The order of the low levels of BeLiHe⁷⁺ (line with spacings R and 3R/2, R = 0.8 bohr)

Two electrons move in the continuum around fixed nuclei: Be, Li and He lie on a line in that order, with spacings R and 3R/2, where R = 0.8. In atomic units Ĥ = h₁ + h₂ + 1/r₁₂, with h = −∇²/2 − 4/r_Be − 3/r_Li − 2/r_He. Energies omit the nuclear repulsion, 12/0.8 + 6/1.2 + 8/2 = 24. The point group is C∞v, of whose rotations about the z axis only multiples of 45° are used to sort the states. Levels are numbered 1¹Σ⁺, 2¹Σ⁺, … in each sector. How much of their order can be proved?

Bounds are rounded outwards (lower ones down, upper ones up). Gaps come from the printed numbers.

The states of h below −1.91 are counted by the eigenvalues above 1 of its Birman–Schwinger kernel. Expanding that in 1950 Sturmians, with a bound on the rest, shows that eigenvalue number 31 is at most 0.98, so there are only 30: 10×σ + 6×π + 3×δ + φ. Gaussian orbitals |i⟩ approximate those, and 4×σ + 2×π more allow for correlation. Bounds on their residuals prove h ≥ Σ eᵢ|i⟩⟨i| − 1.91(1 − P), where P projects on all 38. These are the main ones used below, with their radius about the centre of charge, their mean inverse distance from each kind of centre (which shows where they sit) and their e:

orbital | √⟨r²⟩ | ⟨1/r_Be⟩ | ⟨1/r_Li⟩ | ⟨1/r_He⟩ | e
1σ | 0.711 | 3.50 | 1.76 | 0.57 | −13.207
2σ | 0.651 | 1.92 | 2.84 | 0.81 | −9.816
3σ | 1.30 | 0.68 | 1.09 | 2.09 | −6.315
1π | 1.02 | 1.19 | 1.20 | 0.61 | −6.020
4σ | 1.5 | 1.12 | 0.85 | 0.58 | −4.896
2π | 1.4 | 0.83 | 0.85 | 0.76 | −4.151
5σ | 1.6 | 0.98 | 0.99 | 0.53 | −4.082

Without repulsion a configuration has its bare energy, the sum of its e. A state with an electron outside P is only known to lie above −13.207 − 1.91 = −15.117, a ceiling on every bound from these orbitals. Bazley's projection restores part of the repulsion: by Cauchy–Schwarz, 1/r₁₂ is at least the operator that is (Q r₁₂ Q)⁻¹ on a set Q of configurations and 0 elsewhere, so that replacement lowers every level. Here Q holds all 1444 products, and the true Ĥ in the same space gives upper bounds (35 s). Each gap is relative to the level's distance below the one-electron ion at −13.199.

level | leading configuration (uncertified) | its bare energy | lower | upper | gap
1¹Σ⁺ | (1σ)² 97% | −13.207 − 13.207 = −26.414 | −24.501 | −24.344 | 1.4%
1³Σ⁺ | 1σ 2σ over 99% | −13.207 − 9.816 = −23.023 | −21.903 | −21.859 | 0.51%
2¹Σ⁺ | 1σ 2σ 94% | −13.207 − 9.816 = −23.023 | −21.258 | −21.063 | 2.5%
2³Σ⁺ | 1σ 3σ 99% | −13.207 − 6.315 = −19.522 | −18.861 | −18.840 | 0.37%
3¹Σ⁺ | 1σ 3σ 96% | −13.207 − 6.315 = −19.522 | −18.791 | −18.742 | 0.88%
1³Π | 1σ 1π 98% | −13.207 − 6.020 = −19.227 | −18.214 | −18.182 | 0.64%
4¹Σ⁺ | (2σ)² 95% | −9.816 − 9.816 = −19.632 | −18.090 | −17.927 | 3.4%
1¹Π | 1σ 1π 96% | −13.207 − 6.020 = −19.227 | −18.089 | −18.019 | 1.5%
3³Σ⁺ | 1σ 4σ 98% | −13.207 − 4.896 = −18.103 | −17.281 | −17.255 | 0.64%
5¹Σ⁺ | 1σ 4σ 94% | −13.207 − 4.896 = −18.103 | −17.189 | −17.121 | 1.7%
2³Π | 1σ 2π 96% | −13.207 − 4.151 = −17.358 | −16.629 | −16.595 | 1.0%
2¹Π | 1σ 2π 94% | −13.207 − 4.151 = −17.358 | −16.598 | −16.548 | 1.5%
4³Σ⁺ | 1σ 5σ 94% | −13.207 − 4.082 = −17.289 | −16.494 | −16.458 | 1.1%

The same calculation puts every other level at −16.448 or above, so exactly 5·1 + 2·2 + 4·3 + 2·6 = 33 states lie lower, counting each level's spin and spatial degeneracy. The proved order is 1¹Σ⁺ < 1³Σ⁺ < 2¹Σ⁺ < 2³Σ⁺ < 3¹Σ⁺ < 1³Π < {4¹Σ⁺, 1¹Π} < 3³Σ⁺ < 5¹Σ⁺ < {2³Π, 2¹Π} < 4³Σ⁺, with overlapping enclosures in braces. Repulsion puts 1³Π below 4¹Σ⁺, although 1σ 1π starts 0.405 above (2σ)².

Separate Temple–Lehmann bounds with correlated Gaussians narrow 1¹Σ⁺ to [−24.3533271, −24.3532718], 1³Σ⁺ to [−21.860977, −21.860858] and 1³Π to [−18.18594, −18.18481].

Where one configuration makes up at least half of both a triplet and a singlet of the same symmetry, the best of these enclosures test Hund's rule. The means are those of the pure configuration in each spin:

configuration | levels | ⟨r₁₂⟩ | ⟨1/r₁₂⟩ | singlet − triplet | lower level
1σ 2σ | 1³Σ⁺, 2¹Σ⁺ | 0.982, 0.710 | 1.16, 2.02 | [0.602858, 0.797977] | triplet
1σ 3σ | 2³Σ⁺, 3¹Σ⁺ | 1.71, 1.69 | 0.683, 0.771 | [0.049, 0.119] | triplet
1σ 1π | 1³Π, 1¹Π | 1.09, 0.997 | 1.07, 1.30 | [0.09581, 0.16694] | triplet
1σ 4σ | 3³Σ⁺, 5¹Σ⁺ | 1.35, 1.32 | 0.867, 1.03 | [0.066, 0.160] | triplet
1σ 2π | 2³Π, 2¹Π | 1.54, 1.53 | 0.787, 0.849 | [−0.003, 0.081] | undecided